Nine particles with a Coulomb-plus-linear potential: the lowest level of each permutation symmetry

Nine particles of equal mass move in the three-dimensional continuum at zero total momentum, with H = Σpᵢ²/2m + Σv(rᵢⱼ) over 36 pairs and v(r) = r − 0.5/r. Units are ħ = m = 1. Functions of their positions are sorted by Young diagrams, from the symmetric [9] to the antisymmetric [1,1,1,1,1,1,1,1,1]. Bound the bottom E of the spectrum for each diagram with at most four rows. Which orderings follow?

Bounds and ranges are rounded outwards (lower ends down, upper ends up). Gaps come from the printed numbers.

Pairs. At zero total momentum H is the sum over pairs of ap² + v with a = 2/9 (Hall–Post), so an even pair is above that operator's lowest even level, and an odd pair above its lowest odd one. These are at least 0.603 and 1.586. On average, even pairs outnumber odd ones by the diagram's content, Σ(column − row).
Stars. H is also half the sum, over each choice of a central particle, of the others moving independently around it in ap² + v with a = 1/8 (Lévy-Leblond). They must fill its levels as if each column of the diagram were one kind of fermion. Let Fₙ be the sum of the lowest n states; labels such as 1p count the levels within a partial wave. A column of length n then contributes [(9 − n)Fₙ + nFₙ₋₁]/2. The lowest states are at or above 0.097 (1s) and 1.119 (1p ×3).
diagram | content | even, odd pairs | pairs: E ≥
[9] | 36 | 36, 0 | 21.70
[8,1] | 27 | 31.5, 4.5 | 26.13
[7,2] | 20 | 28, 8 | 29.57
[7,1,1] | 18 | 27, 9 | 30.55
[6,3] | 15 | 25.5, 10.5 | 32.02
[6,2,1] | 12 | 24, 12 | 33.50
[6,1,1,1] | 9 | 22.5, 13.5 | 34.97
[5,4] | 12 | 24, 12 | 33.50
[5,3,1] | 8 | 22, 14 | 35.47
[5,2,2] | 6 | 21, 15 | 36.45
[5,2,1,1] | 4 | 20, 16 | 37.43
[4,4,1] | 6 | 21, 15 | 36.45
[4,3,2] | 3 | 19.5, 16.5 | 37.92
[4,3,1,1] | 1 | 18.5, 17.5 | 38.91
[4,2,2,1] | −1 | 17.5, 18.5 | 39.89
[3,3,3] | 0 | 18, 18 | 39.40
[3,3,2,1] | −3 | 16.5, 19.5 | 40.87
[3,2,2,2] | −6 | 15, 21 | 42.35
Stars beat pairs for none of these; for [3,2,2,2] they give 5 F₄ + 4 F₃ + 4 F₁ ≥ 26.99.

Upper bounds come from one determinant for each column, a product that has exactly that symmetry because the columns fill nested sets of oscillator orbitals, the lowest being exp(−r²/2s), filled in the order x, y, z, xx, xy, xz, yy, …. With Q quanta, their internal kinetic energy is (Q + 12)/2s, and their potential energy is a sum of Talmi integrals Iₖ, the means of v in the densities r²ᵏ exp(−r²/2s). As v is concave in r², any tangent α + λr² lies above it, and that solvable problem bounds E from the same side (envelope theory). The gap to the best lower bound is relative to the trial state's kinetic energy.
diagram | Q | ⟨V⟩ | s | E ≤ | envelope: E ≤ | gap
[9] | 0 | 36I₀ | 0.208 | 23.56 | 34.32 | 6.4%
[8,1] | 1 | (63/2)I₀ + (9/2)I₁ | 0.226 | 28.26 | 38.49 | 7.4%
[7,2] | 2 | (111/4)I₀ + (15/2)I₁ + (3/4)I₂ | 0.244 | 32.62 | 42.40 | 11%
[7,1,1] | 2 | 27I₀ + 9I₁ | 0.244 | 32.78 | 42.40 | 7.8%
[6,3] | 3 | (99/4)I₀ + 9I₁ + (9/4)I₂ | 0.259 | 36.69 | 46.11 | 16%
[6,2,1] | 3 | (47/2)I₀ + (23/2)I₁ + I₂ | 0.26 | 36.95 | 46.11 | 12%
[6,1,1,1] | 3 | (45/2)I₀ + (27/2)I₁ | 0.26 | 37.16 | 46.11 | 7.6%
[5,4] | 4 | (45/2)I₀ + 9I₁ + (9/2)I₂ | 0.274 | 40.48 | 49.65 | 24%
[5,3,1] | 4 | (83/4)I₀ + (25/2)I₁ + (11/4)I₂ | 0.275 | 40.85 | 49.65 | 18%
[5,2,2] | 4 | 20I₀ + 14I₁ + 2I₂ | 0.275 | 41.00 | 49.65 | 16%
[5,2,1,1] | 4 | (77/4)I₀ + (31/2)I₁ + (5/4)I₂ | 0.275 | 41.16 | 49.65 | 13%
[4,4,1] | 5 | (75/4)I₀ + 12I₁ + (21/4)I₂ | 0.288 | 44.50 | 53.05 | 27%
[4,3,2] | 5 | (35/2)I₀ + (29/2)I₁ + 4I₂ | 0.289 | 44.76 | 53.05 | 23%
[4,3,1,1] | 5 | (67/4)I₀ + 16I₁ + (13/4)I₂ | 0.289 | 44.92 | 53.05 | 20%
[4,2,2,1] | 5 | 16I₀ + (35/2)I₁ + (5/2)I₂ | 0.29 | 45.07 | 53.05 | 18%
[3,3,3] | 6 | 15I₀ + 15I₁ + 6I₂ | 0.302 | 48.45 | 56.32 | 30%
[3,3,2,1] | 6 | (55/4)I₀ + (35/2)I₁ + (19/4)I₂ | 0.303 | 48.70 | 56.32 | 26%
[3,2,2,2] | 6 | (51/4)I₀ + (39/2)I₁ + (15/4)I₂ | 0.303 | 48.90 | 56.32 | 22%

What follows. The bounds order 86 of the 153 pairs of diagrams, through chains of these steps: [9] is below [8,1]; [8,1] is below [7,2], [7,1,1] and [6,3]; [7,2] and [7,1,1] are below [6,2,1], [6,1,1,1], [5,4], [5,3,1], [5,2,2] and [4,4,1]; [6,3], [6,2,1] and [6,1,1,1] are below [5,2,1,1], [4,3,2], [4,3,1,1], [4,2,2,1], [3,3,3] and [3,3,2,1]; [5,4] and [5,3,1] are below [3,3,2,1] and [3,2,2,2]; [5,2,2] and [5,2,1,1] are below [3,2,2,2]. Among them are [7,1,1] < [5,4], [6,1,1,1] < [4,3,2] and [6,1,1,1] < [3,3,3], where neither diagram comes from the other by moving boxes downwards. The step from [9] to [8,1] costs between 2.5 and 6.6.